Conditions for an energy difference from 2-RDM bounds: 9 electrons in 8 orbitals of H₂B···H···N=CH₂ with H1 1.56 Å from B and 1.14 Å from N

The reacting complex H₂B···H···N=CH₂, with H1 1.56 Å from B and 1.14 Å from N, in a straight line. Bond lengths in Å: B–H4 1.16; N–C 1.25. We keep 9 electrons in 8 localized ROHF/def2-SVP orbitals of the doublet, and freeze the other 14. Filled in the mean field: 1 = σ(H1–N), 2 = σ(B–H4), 3 = sp(N), 4 = π(N–C). Half filled: 5 = sp(B) − sp(N). Empty: 6 = π*(N–C), 7 = σ*(B–H4), 8 = σ*(B–H1–N).

H = Σ h_pq E_pq + ½ Σ (pq|rs)(E_pq E_rs − δ_qr E_ps), where E_pq = a_p†a_q + b_p†b_q, and a and b annihilate up and down electrons. Our bounds are for this finite model, defined by these rounded integrals, with h_pq = h_qp, (pq|rs) = (qp|rs) = (rs|pq) and all others zero. Repulsion integrals under 15 were replaced by their mean field. All energies are in millihartree.
h11 = −3920, h22 = −2661, h33 = −3714, h44 = −3217, h55 = −2851, h66 = −2871, h77 = −1861, h88 = −2884, h12 = −33, h13 = −216, h15 = 330, h18 = −205, h23 = 10, h25 = −136, h27 = −98, h35 = 22, h37 = −16, h38 = −114, h46 = −591, h57 = −53, h58 = 404, h78 = −11
(11|11) = 660, (11|22) = 226, (11|33) = 477, (11|44) = 408, (11|55) = 407, (11|66) = 404, (11|77) = 235, (11|88) = 614, (22|22) = 639, (22|33) = 158, (22|44) = 156, (22|55) = 345, (22|66) = 152, (22|77) = 582, (22|88) = 267, (33|33) = 740, (33|44) = 468, (33|55) = 301, (33|66) = 477, (33|77) = 164, (33|88) = 445, (44|44) = 499, (44|55) = 266, (44|66) = 504, (44|77) = 158, (44|88) = 369, (55|55) = 453, (55|66) = 262, (55|77) = 360, (55|88) = 431, (66|66) = 542, (66|77) = 154, (66|88) = 368, (77|77) = 579, (77|88) = 279, (88|88) = 628
(13|13) = 31, (14|14) = 18, (15|15) = 89, (16|16) = 17, (18|18) = 140, (25|25) = 25, (27|27) = 129, (34|34) = 35, (35|35) = 19, (36|36) = 44, (38|38) = 26, (46|46) = 151, (57|57) = 27, (58|58) = 81
(11|13) = 40, (11|15) = −85, (11|18) = −36, (11|25) = 32, (11|27) = 29, (11|35) = −18, (11|38) = 40, (11|46) = 117, (11|58) = −99, (22|15) = 58, (22|25) = −30, (22|27) = −45, (22|35) = −26, (22|57) = 37, (22|58) = 76, (33|13) = 30, (33|15) = −117, (33|18) = 90, (33|25) = 19, (33|27) = 15, (33|35) = 35, (33|37) = 16, (33|38) = 33, (33|46) = 159, (33|58) = −118, (44|15) = −92, (44|18) = 59, (44|25) = 17, (44|35) = 22, (44|46) = 41, (44|58) = −89, (55|15) = 40, (55|25) = 29, (55|27) = 56, (55|35) = −27, (55|46) = 53, (55|58) = 31, (66|15) = −95, (66|18) = 66, (66|25) = 17, (66|35) = 21, (66|38) = 16, (66|46) = 18, (66|58) = −92, (77|15) = 62, (77|25) = −28, (77|27) = −45, (77|35) = −28, (77|57) = 25, (77|58) = 80, (88|13) = 29, (88|15) = −39, (88|18) = −66, (88|25) = 32, (88|27) = 41, (88|35) = −21, (88|38) = 34, (88|46) = 107, (88|58) = −70
(13|15) = −15, (13|35) = −15, (13|38) = 24, (13|46) = 19, (14|16) = 17, (15|18) = −57, (15|27) = 15, (15|35) = −15, (15|46) = −40, (15|58) = 67, (16|36) = 15, (18|46) = 35, (18|58) = −22, (25|27) = 25, (27|57) = −24, (27|58) = 20, (34|36) = 37, (38|46) = 18, (46|58) = −39

Let Δ be the energy of the lowest quartet with 9 electrons less that of the lowest doublet with 9, which is a spin gap within these orbitals. The difference of two lower bounds only estimates Δ. A rigorous window takes each lower bound against the other state's upper bound, so its width is the sum of the two gaps. Which conditions narrow it? The variational 2-RDM (two-electron reduced density matrix) lower bound, or bootstrap, is a semidefinite program. Its unknowns are the one- and two-body moments (expectation values), and it minimizes ⟨H⟩ under conditions that the true state meets. The moments that it finds, the minimizer, need not be those of any state. They can be taken real, and averaged over spin rotations and the changes of orbitals' signs that leave H unchanged. For an open shell, averaging over rotations makes the program smaller but the bound weaker. We start with the sum rules ⟨N⟩ = 9, ⟨E_pq N⟩ = 9⟨E_pq⟩ and ⟨S²⟩ = ¾ for the doublet, or ⟨N⟩ = 9, ⟨E_pq N⟩ = 9⟨E_pq⟩ and ⟨S²⟩ = 15/4 for the quartet, and with ⟨O†O⟩ ≥ 0 for every O that removes two electrons (the P condition), adds two (Q) or moves one (G). At each step we try further conditions, going on to larger ones, up to a limit, if none gains much. We shortlist them by their results, and from that list keep for both states the cheapest that narrows the window at least half as much as the best. Where a cost differs between the states we give the larger.

For orbital 1, say, α1 = a1†a1, β1 = b1†b1, α1′ = 1 − α1, n1 = E11, m1 = 2 − n1, q1 = n1 − 1, S1 is its spin, and s1 and d1 project on single and double occupation. Numbers are computed in floating point unless they are called proved. Proved bounds are rounded outwards. Unproved energies and gains can be off by 1 in their last digit, as we round them so that they add up. Working uses the printed numbers, an expectation value given without working uses the unrounded moments, and a 0 may be a small number rounded.

The upper bounds come from trial states. Their main configurations are given as the number of electrons in each orbital, with their weights rounded down.
With 9 electrons, the lowest doublet eigenvector is at −17497.091, with 22221000 93.7%, 22201200 3.4%, 12221001 0.67%, 20221020 0.57%, 02221002 0.49%, 12212100 0.14%.
With 9 electrons, the lowest quartet eigenvector is at −17271.067, with 22211100 97.4%, 12211101 0.81%, 20211120 0.60%, 02211102 0.53%, 12212100 0.17%, 02212101 0.14%.
They put Δ at 226.024.

Step 1. P, Q and G leave gaps of 9.596 and 14.099. So the difference of the two lower bounds has an error of −4.503, and the window on Δ has width 23.695.

We look at the doublet. We show a few of the moments, rounded, in units of 10⁻⁴. We mostly pick ones that differ a lot from the trial state's, or that a test below depends on.
moment | meaning | trial state | minimizer
m1n8 | holes in σ(H1–N) times electrons in σ*(B–H1–N) | 321 | 490
n6n8 | electrons in π*(N–C) times electrons in σ*(B–H1–N) | 40 | 296
S4·S5 | spin correlation of π(N–C) and orbital 5 | 0 | 129
S5·S6 | spin correlation of orbital 5 and π*(N–C) | 0 | 78
S5·S8 | spin correlation of orbital 5 and σ*(B–H1–N) | −41 | −124
E81 | an electron from σ(H1–N) to σ*(B–H1–N) | −38 | −30
E81² | a pair from σ(H1–N) to σ*(B–H1–N) | −1431 | −1720
Against the trial state, the minimizer changes the terms of H that move no electrons by +14.32. Among the others, it saves most on moving an electron from σ(H1–N) to σ*(B–H1–N) (−4.43), then a pair from σ(H1–N) to σ*(B–H1–N) (−4.05), then two electrons from σ(H1–N) and π(N–C) to π*(N–C) and σ*(B–H1–N) (−2.59).

To find the numbered tests, we scan thousands of simple inequalities at the minimizer, and pick a few that it breaks, favouring short ones with a large estimated gain.

(1) X = α5 + α8 − α1′ takes integer values, so X(X − 1) ≥ 0.
⟨½X(X − 1)⟩ = ⟨α1′ − α1′α5 − α1′α8 + α5α8⟩ = 147 − 115 − 122 + 19 = −71, which is impossible. The trial state gives 2.2.

We look at the quartet. The unit is now 10⁻³.
moment | meaning | trial state | minimizer
d7 | σ*(B–H4) doubly occupied | 7 | 15
q4 | excess electrons in π(N–C) | 0 | 127
s4 | π(N–C) singly occupied | 1000 | 863
S4·S7 | spin correlation of π(N–C) and σ*(B–H4) | 0 | 9
E72² | a pair from σ(B–H4) to σ*(B–H4) | −156 | −229
Against the trial state, the minimizer changes the terms of H that move no electrons by +35.21. Among the others, it saves most on moving a pair from σ(B–H4) to σ*(B–H4) (−9.39), then an electron from σ(H1–N) to sp(N) (−8.68), then a pair from σ(H1–N) to σ*(B–H1–N) (−8.53).

(2) W = S2·S7 − 3 S4·S7 vanishes unless σ*(B–H4) has an unpaired electron. If only orbital 2 has one too, W ≥ −¾, and if only 4 has, W ≥ −¾. If both have, W is −½ in the quartet and ½ ± ½√13 in the doublets. So, rounding down, W ≥ −(11/8) s7.
⟨(11/8) s7 + S2·S7 − 3 S4·S7⟩ = (11/8)(5) + 0 − 3(9) ≈ −20.1, which is impossible. The trial state gives 0.5.

(3) The spin of π(N–C) can couple to σ*(B–H4) only while that holds one electron, and S4·S7 is −¾ in a singlet and ¼ in a triplet. So S4·S7 ≤ ¼ s7.
⟨¼ s7 − S4·S7⟩ = ¼(5) − 9 = −7.75, which is impossible. The trial state gives 0.1.

Erdahl's T1 condition is ⟨O†O + OO†⟩ ≥ 0 for any sum O of products of three annihilators. The three-body terms cancel. T2 is like T1, but for products of a creator followed by two annihilators. Braces limit O to some orbitals. Three sets in braces give the orbitals for each of O's three factors. Doublet or quartet limits O to that spin. We can ask that a few orbitals have a positive reduced density matrix, with only the electron numbers and spins that the other orbitals can complete. Its higher moments are new unknowns, shared with any other condition on those orbitals.
A condition's cost is its number of Lagrange multipliers: one for an equation or inequality, and r(r + 1)/2 for each spin block with r rows, which makes 6304 for P, Q and G. Its gain is the rise in the bound when we add it and solve again.
To search for good orbitals for a type of condition, we estimate the gains of many choices for one state, solve with up to three of the most promising, and list the best for that state. Other candidates may just take the orbitals of a numbered test. In all we solve with 14 conditions, and list 9.
condition | cost | doublet's gain | quartet's gain | error | width
(2) alone | 1 | 0.000 | 0.484 | −4.019 | 23.211
density matrix of {4,7} | 15 | 0.000 | 0.849 | −3.654 | 22.846
(1) for every choice of orbitals | 56 | 2.595 | 0.000 | −7.098 | 21.100
T1 on {2,4,6,7} | 220 | 0.002 | 2.813 | −1.692 | 20.880
T2 on {5,6}†{2,8}{1,7,8} | 308 | 0.229 | 3.361 | −1.371 | 20.105
(2) for every choice of orbitals | 336 | 1.287 | 1.253 | −4.537 | 21.155
T2 on {1,5,8} | 423 | 3.676 | 0.205 | −7.974 | 19.814
quartet T2 on {1,3,5,6,8} | 1275 | 4.318 | 0.276 | −8.545 | 19.101
T1 on {1,2,8}{3,7,8}{4,5,8} | 1291 | 3.116 | 4.343 | −3.276 | 16.236
We keep T2 on {1,5,8}, and the gaps become 5.920 and 13.894. The window is narrower, but the two errors cancel less well than before.

Step 2. The quartet has the larger gap.
moment | meaning | trial state | minimizer
q4 | excess electrons in π(N–C) | 0 | 141
s4 | π(N–C) singly occupied | 1000 | 849
m2n7 | holes in σ(B–H4) times electrons in σ*(B–H4) | 27 | 64
S1·S6 | spin correlation of σ(H1–N) and π*(N–C) | 2 | 13
E31 | an electron from σ(H1–N) to sp(N) | 3 | 41

The negative eigenvalues of the whole T1 matrix, over spin orbitals, add up to −229 in those units, with most weight on products of the orbitals 247 (9%), 257 (8%), 148 (8%) and 237 (6%). Those of T2 add up to −687, led by 6†27 (3%), 6†18 (3%), 7†57 (3%) and 5†27 (3%).

(4) This tests the spins and occupations of σ(B–H4), π(N–C) and σ*(B–H4) with the T1 operators u = a2b4a7, v = a2a4b7 and w = b2a4a7, writing (u,v) for ⟨u†v + vu†⟩.
(u,u) = ⟨α2β4α7 + α2′β4′α7′⟩ = ⟨α2′ − α2′β4 − α2′α7 + β4α7⟩ = 18 − 13 − 16 + 6 = −5, which is already impossible
(v,v) = ⟨α2α4β7 + α2′α4′β7′⟩ = ⟨α2′ − α2′α4 − α2′β7 + α4β7⟩ = 18 − 8 − 16 + 6 = 0
(w,w) = ⟨β2α4α7 + β2′α4′α7′⟩ = ⟨β2′ − β2′α4 − β2′α7 + α4α7⟩ = 18 − 13 − 16 + 12 = 1
(u,v) = ⟨−a4†b7†b4a7⟩ = 6
(u,w) = ⟨−a2†b4†b2a4⟩ = 5
(v,w) = ⟨−a2†b7†b2a7⟩ = 0
For O = 2u − v − w, (O,O) = 4(−5) + 0 + 1 − 4(6) − 4(5) + 2(0) = −63, which is impossible. The trial state gives 0.5.

(5) The spin of π*(N–C) can couple to σ(H1–N) only while that holds one electron. So S1·S6 ≤ ¼ s1.
⟨¼ s1 − S1·S6⟩ = ¼(30) − 13 = −5.5, which is impossible. The trial state gives 0.4.

We solve with 14 conditions, and list 9.
condition | cost | doublet's gain | quartet's gain | error | width
(4) alone | 1 | 0.000 | 1.018 | −6.956 | 18.796
(5) alone | 1 | 0.000 | 0.800 | −7.174 | 19.014
T1 on {2}{4}{7} | 4 | 0.000 | 1.022 | −6.952 | 18.792
density matrix of {1,6} | 15 | 0.000 | 0.800 | −7.174 | 19.014
T2 on {5,6}†{2,8}{1,7,8} | 308 | 0.025 | 3.368 | −4.631 | 16.421
T2 on {4,6,7} | 423 | 0.010 | 1.590 | −6.394 | 18.214
T1 on {1,2,3,5,8} | 875 | 1.255 | 1.602 | −7.627 | 16.957
T1 on {2,4,5,6,7} | 875 | 0.310 | 4.492 | −3.792 | 15.012
quartet T2 on {1,2,3,5,8} | 1275 | 0.728 | 0.243 | −8.459 | 18.843
We keep T2 on {5,6}†{2,8}{1,7,8}, and the gaps become 5.895 and 10.526.

Step 3. The quartet has the larger gap. The unit is now 10⁻⁴.
moment | meaning | trial state | minimizer
q4 | excess electrons in π(N–C) | 0 | 1181
q6 | excess electrons in π*(N–C) | 0 | −614
s4 | π(N–C) singly occupied | 10000 | 8741
S4·S8 | spin correlation of π(N–C) and σ*(B–H1–N) | 16 | 90
E31 | an electron from σ(H1–N) to sp(N) | 33 | 301

(6) An orbital that is empty or doubly occupied acts as a spin ½ (Anderson's pseudospin), which adding a pair flips. W = ¼[(n6 − 1)(n8 − 1) + (E68² + E86²)] is a product of the pseudospins of π*(N–C) and σ*(B–H1–N). It is ¼ or −¾ if neither is singly occupied, and otherwise 0. So W ≤ ¼(1 − s6).
⟨¼(1 − s6) − W⟩ = ⟨¼ + ¼ q6 − ¼ s6 − ¼ q6n8 − ½ E86²⟩ = 2500 + ¼(−614) − ¼(9292) − ¼(223) − ½(4) ≈ −34, which is impossible. The trial state gives 0.

(7) The spin of π(N–C) can couple to σ*(B–H1–N) only while that holds one electron. So S4·S8 ≤ ¼ s8.
⟨¼ s8 − S4·S8⟩ = ¼(182) − 90 = −44.5, which is impossible. The trial state gives 9.9.

T2′ extends T2 by letting each of its two squares add its own single annihilators, on any of the same orbitals, to O.
We solve with 12 conditions, and list 8.
condition | cost | doublet's gain | quartet's gain | error | width
(6) alone | 1 | 0.000 | 0.140 | −4.491 | 16.281
density matrix of {4,8} | 15 | 0.000 | 0.561 | −4.070 | 15.860
(7) for every choice of orbitals | 56 | 0.112 | 3.717 | −1.026 | 12.592
T2 on {2,3,7,8}†{4}{2,7,8} | 378 | 0.000 | 2.299 | −2.332 | 14.122
T2′ on {4,7,8} | 606 | 0.000 | 1.160 | −3.471 | 15.261
T1 on {2,8}{4,7}{1,2,3,5,7} | 802 | 0.213 | 4.715 | −0.129 | 11.493
T1 on {1,8}{3,4,5,8}{1,3,4,5,6} | 1264 | 1.376 | 2.573 | −3.434 | 12.472
quartet T2 on {1,3,5,7,8} | 1275 | 0.688 | 0.207 | −5.112 | 15.526
We keep (7) for every choice of orbitals, and the gaps become 5.783 and 6.809.

Step 4. The quartet has the larger gap.
moment | meaning | trial state | minimizer
q4 | excess electrons in π(N–C) | 0 | 1200
q6 | excess electrons in π*(N–C) | 0 | −421
s4 | π(N–C) singly occupied | 10000 | 8739
q6n7 | excess electrons in π*(N–C) times electrons in σ*(B–H4) | 0 | 161
E31 | an electron from σ(H1–N) to sp(N) | 33 | 396

(8) W = ¼[(n6 − 1)(n7 − 1) − (E67² + E76²)] is a product of the pseudospins of π*(N–C) and σ*(B–H4). It is ¼ or −¾ if neither is singly occupied, and otherwise 0. So W ≤ ¼(1 − s6).
⟨¼(1 − s6) − W⟩ = ⟨¼ + ¼ q6 − ¼ s6 − ¼ q6n7 + ½ E76²⟩ = 2500 + ¼(−421) − ¼(9488) − ¼(161) + ½(0) = −17.5, which is impossible. The trial state gives 0.

(9) X = α6 + β6 − α7 − β8 takes integer values, so X(X − 1) ≥ 0.
⟨½X(X − 1)⟩ = ⟨α7 + β8 + α6β6 − α6α7 − β6α7 − α6β8 − β6β8 + α7β8⟩ = 135 + 168 + 46 − 116 − 101 − 111 − 136 + 28 = −87, which is impossible. The trial state gives 1.3.

We solve with 20 conditions, and list 11. From a long list like this one we also drop some at random, but never the best of all for that state.
condition | cost | doublet's gain | quartet's gain | error | width
(9) alone | 1 | 0.000 | 0.153 | −0.873 | 12.439
density matrix of {6,7} | 15 | 0.000 | 0.035 | −0.991 | 12.557
(8) for every choice of orbitals | 56 | 0.000 | 0.055 | −0.971 | 12.537
(9) for every choice of orbitals | 168 | 0.000 | 0.153 | −0.873 | 12.439
T2 on {4,6,8} | 423 | 0.155 | 0.561 | −0.620 | 11.876
T2′ on {1,3,8} | 606 | 0.118 | 0.228 | −0.916 | 12.246
T1 on {1,3,4,5,8} | 875 | 1.035 | 1.661 | −0.400 | 9.896
density matrix of {4,6,7,8} | 944 | 0.189 | 1.767 | +0.552 | 10.636
quartet T2 on {1,2,3,5,8} | 1275 | 0.666 | 0.430 | −1.262 | 11.496
T2′ on {1,2,6}†{1,2,5}{5,7,8} | 2316 | 0.020 | 1.033 | −0.013 | 11.539
T1 on {1,3,4,5,6,8} | 2695 | 2.006 | 2.260 | −0.772 | 8.326
We keep T1 on {1,3,4,5,8}, and the gaps become 4.748 and 5.148.

Step 5. The quartet has the larger gap.
moment | meaning | trial state | minimizer
q4 | excess electrons in π(N–C) | 0 | 668
s4 | π(N–C) singly occupied | 10000 | 9292
m3n7 | holes in sp(N) times electrons in σ*(B–H4) | 0 | 164
q4q6 | excess electrons in π(N–C) times excess electrons in π*(N–C) | 0 | −350
E31 | an electron from σ(H1–N) to sp(N) | 33 | 191

(10) X = q4 + q6, the electrons in π(N–C) and π*(N–C) less 2, takes integer values, so X² ≥ X.
⟨X⟩ = ⟨q4 + q6⟩ = 668 + (−278) = 390
⟨X²⟩ = ⟨2 − s4 − s6 + 2 q4q6⟩ = 20000 − 9292 − 9669 + 2(−350) = 339
⟨½X(X − 1)⟩ = ½(339) − ½(390) = −25.5, which is impossible. The trial state gives 0.

(11) This tests the spins and occupations of σ(B–H4), sp(N) and σ*(B–H4) with the T1 operators u = a2b3a7, v = a2a3b7 and w = b2a3a7.
(u,u) = ⟨α2β3α7 + α2′β3′α7′⟩ = ⟨α7 + α2′β3′ − α2′α7 − β3′α7⟩ = 113 + 26 − 90 − 48 = 1
(v,v) = ⟨α2α3β7 + α2′α3′β7′⟩ = ⟨β7 + α2′α3′ − α2′β7 − α3′β7⟩ = 113 + 47 − 91 − 48 = 21
(w,w) = ⟨β2α3α7 + β2′α3′α7′⟩ = ⟨α7 + β2′α3′ − β2′α7 − α3′α7⟩ = 113 + 26 − 91 − 34 = 14
(u,v) = ⟨−a3†b7†b3a7⟩ = 14
(u,w) = ⟨−a2†b3†b2a3⟩ = 21
(v,w) = ⟨−a2†b7†b2a7⟩ = 1
For O = 2u − v − w, (O,O) = 4(1) + 21 + 14 − 4(14) − 4(21) + 2(1) = −99, which is impossible. The trial state gives 12.1.

We solve with 19 conditions, and list 11.
condition | cost | doublet's gain | quartet's gain | error | width
(10) alone | 1 | 0.000 | 0.166 | −0.234 | 9.730
(11) alone | 1 | 0.000 | 0.140 | −0.260 | 9.756
T1 on {2}{3}{7} | 4 | 0.000 | 0.140 | −0.260 | 9.756
density matrix of {4,6} | 15 | 0.002 | 0.206 | −0.196 | 9.688
T2 on {1,2,8} | 423 | 0.000 | 0.137 | −0.263 | 9.759
T1 on {3,4,8}{3,6,8}{1,4,5,6,8} | 1312 | 0.397 | 0.346 | −0.451 | 9.153
T1 on {1,2,4,5,7,8} | 2695 | 0.371 | 1.114 | +0.343 | 8.411
T2′ on {1,2,5,8} | 2928 | 0.107 | 0.771 | +0.264 | 9.018
T1 on {1,2,5}{4,5,6,7}{2,4,5,6,7,8} | 3625 | 0.491 | 1.214 | +0.323 | 8.191
T1 on {1,2,3,5,6,7,8} | 6958 | 0.568 | 1.680 | +0.712 | 7.648
T2 on {1,2,3,5,6,8}†{1,2,5}{2,5,7,8} | 8745 | 0.170 | 1.105 | +0.535 | 8.621
We keep T1 on {1,2,4,5,7,8}, and the gaps become 4.377 and 4.034.

Step 6. The doublet has the larger gap.
moment | meaning | trial state | minimizer
d6 | π*(N–C) doubly occupied | 366 | 378
m1n6 | holes in σ(H1–N) times electrons in π*(N–C) | 47 | 288
n6n8 | electrons in π*(N–C) times electrons in σ*(B–H1–N) | 40 | 258
S4·S6 | spin correlation of π(N–C) and π*(N–C) | −28 | −37
E81² | a pair from σ(H1–N) to σ*(B–H1–N) | −1431 | −1635

(12) X = β4′ + β5 + α6 − α4′ − β6 takes integer values, so X(X − 1) ≥ 0.
⟨½X(X − 1)⟩ = ⟨α4′ + β6 − α4′β4′ − α4′β5 + β4′β5 − α4′α6 + β4′α6 + α4′β6 − β4′β6 + β5α6 − β5β6 − α6β6⟩ = 387 + 403 − 363 − 219 + 211 − 387 + 363 + 363 − 387 + 223 − 232 − 378 = −16, which is impossible. The trial state gives 0.2.

We solve with 11 conditions, and list 7.
condition | cost | doublet's gain | quartet's gain | error | width
(12) alone | 1 | 0.014 | 0.000 | +0.329 | 8.397
density matrix of {4,5,6} | 105 | 0.018 | 0.226 | +0.551 | 8.167
T2′ on {1,4,6} | 606 | 0.139 | 0.000 | +0.204 | 8.272
T1 on {4,6,8}{3,4,6,8}{1,2,3,5,6,8} | 2398 | 0.416 | 0.357 | +0.284 | 7.638
T2′ on {1,3,5,8} | 2928 | 0.592 | 0.337 | +0.088 | 7.482
T1 on {1,2,3,4,5,6,8} | 6958 | 1.159 | 0.603 | −0.213 | 6.649
T2 on {1,4,5,6,8} | 9150 | 0.857 | 0.412 | −0.102 | 7.142
We keep T2′ on {1,3,5,8}, and the gaps become 3.785 and 3.697.

For comparison, P, Q and G would leave 3.372 and 3.040 with all of T1 at a cost of 15792, or 0.317 and 0.980 with all of T2′ at a cost of 164856.

For the member of the multiplet with Sz = S, which S₊ annihilates, instead of the average over rotations, P, Q and G alone would cost 18200 and leave an energy gap of 3.603 for the doublet and 0.365 for the quartet.

For the conditions that we kept, the Lagrange multipliers write H as a constant plus terms with nonnegative expectation values (a sum-of-squares certificate, too long to print). Rounding them and the trial states, checking in exact arithmetic and rounding the result outwards proves −17500.876 ≤ E(doublet) ≤ −17497.090 and −17274.764 ≤ E(quartet) ≤ −17271.066.
So 222.326 ≤ Δ ≤ 229.810.